The Neumann gap of a polyomino of 21 squares

· A · · · · B ·
· C · D E F G ·
H I J K L M N O
P Q · R S · · ·
T · · U · · · ·

With ∂ψ/∂n = 0 on the boundary of these 21 unit squares, the continuum −∇² has λ₁ = 0. Bound λ₂. Refine the bounds with high-order elements.

Bounds are rounded outwards (lower ones down, upper ones up). Widths come from the printed bounds.

Let m be the mean of ψ on a square. Over adjacent pairs, Σ(m − m′)² ≤ ∫|∇ψ|², and the variance within the squares is at most ∫|∇ψ|²/π². Adding the variances between and within them gives 1/λ₂ ≤ 1/a + 1/π², where a is the gap of the squares' graph Laplacian.

Dropping EL, FM, GN, PQ and RS leaves a tree. Join every pair of squares by its path. By Cauchy–Schwarz, 21/a is at most the largest total length of the paths through one link.

link | smaller side | sizes | each side's summed distances to it | total length
JK | ACHIJPQT | 8, 13 | 17, 30 | 8×13 + 13×17 + 8×30 = 565
IJ | ACHIPQT | 7, 14 | 10, 43 | 7×14 + 14×10 + 7×43 = 539
DK | BDEFG | 5, 16 | 10, 40 | 5×16 + 16×10 + 5×40 = 440
KL | LMNOS | 5, 16 | 7, 43 | 5×16 + 16×7 + 5×43 = 407
DE | BEFG | 4, 17 | 6, 56 | 4×17 + 17×6 + 4×56 = 394
EF | BFG | 3, 18 | 3, 73 | 3×18 + 18×3 + 3×73 = 327
HI | HPT | 3, 18 | 3, 61 | 3×18 + 18×3 + 3×61 = 291
LM | MNO | 3, 18 | 3, 60 | 3×18 + 18×3 + 3×60 = 288
FG | BG | 2, 19 | 1, 91 | 2×19 + 19×1 + 2×91 = 239
HP | PT | 2, 19 | 1, 79 | 2×19 + 19×1 + 2×79 = 215
MN | NO | 2, 19 | 1, 78 | 2×19 + 19×1 + 2×78 = 213
CI | AC | 2, 19 | 1, 64 | 2×19 + 19×1 + 2×64 = 185
KR | RU | 2, 19 | 1, 52 | 2×19 + 19×1 + 2×52 = 161
BG | B | 1, 20 | 0, 110 | 20 + 110 = 130
PT | T | 1, 20 | 0, 98 | 20 + 98 = 118
NO | O | 1, 20 | 0, 97 | 20 + 97 = 117
AC | A | 1, 20 | 0, 83 | 20 + 83 = 103
RU | U | 1, 20 | 0, 71 | 20 + 71 = 91
IQ | Q | 1, 20 | 0, 66 | 20 + 66 = 86
LS | S | 1, 20 | 0, 65 | 20 + 65 = 85

So a ≥ 21/565 and λ₂ ≥ 0.0370. The full Laplacian has the diagonal (1, 1, 2, 2, 3, 3, 3, 2, 4, 2, 4, 4, 3, 3, 1, 3, 2, 3, 2, 1, 1). With 0.0735 taken off it, the pivots are 0.927, 0.927, 0.847, 1.93, 2.41, 2.51, 1.45, 1.93, 2.23, 1.48, 2.60, 2.81, 1.85, 1.25, 0.128, 2.23, 0.454, 1.85, −1.69, 0.119, 0.0027. Only S's is negative, so a > 0.0735 and λ₂ ≥ 0.0729. From above, try a bilinear ψ with these corner values:

  ·  20  20   ·   ·   · −18 −17   ·
  ·  19  19  −5  −7 −12 −16 −17   ·
 20  18  14   0  −7 −11 −15 −17 −18
 20  19  14   0  −6 −10 −15 −17 −18
 21  20  19  −6  −6  −7   ·   ·   ·
 22  22   ·  −6  −6   ·   ·   ·   ·

Summed from A to U, ∫|∇ψ|² = (6 + 10 + 94 + 184 + 124 + 102 + 16 + 16 + 124 + 1176 + 256 + 102 + 124 + 24 + 6 + 12 + 124 + 144 + 60 + 16 + 0)/6 = 1360/3, ∫ψ² = (13692 + 10408 + 11068 + 898 + 3142 + 6612 + 9514 + 13348 + 9568 + 2352 + 508 + 2652 + 5914 + 9228 + 11028 + 14406 + 11722 + 792 + 1920 + 16264 + 1296)/36 = 39083/9 and ∫ψ = 9/4. Without its mean, ψ gives λ₂ ≤ 0.105. On triangles of diameter h, Crouzeix–Raviart elements with Liu's correction, and conforming linear ones, give these lower and upper bounds:

h | edges | lower | upper | width/upper | time
1 | 143 | 0.080 | 0.106 | 25% | 10 ms
1/2 | 538 | 0.0867 | 0.0967 | 10% | 30 ms
1/4 | 2084 | 0.0894 | 0.0935 | 4.4% | 60 ms
1/8 | 8200 | 0.0906 | 0.0922 | 1.7% | 0.4 s (also bounding λ₃ to λ₆)

The finest mesh also proves λ₃ ≥ ρ = 0.328. For a normalized trial state u of energy Λ < ρ and a field σ with div σ = −Λu and σ·n = 0 on the walls, let η² = ∫|σ − ∇u|². Lehmann–Goerisch gives 1/λ₂ ≤ 1/Λ + ρη²/(Λ²(ρ − Λ)).

degree | triangles | η² | lower | upper Λ | width/upper | time
2 | 84 | 0.0032 | 0.0893 | 0.09361 | 4.6% | 20 ms
3 | 324, graded | 4.0×10⁻⁵ | 0.091374 | 0.091430 | 0.061% | 40 ms
4 | 564, graded | 1.1×10⁻⁶ | 0.0914001 | 0.0914017 | 0.0018% | 0.2 s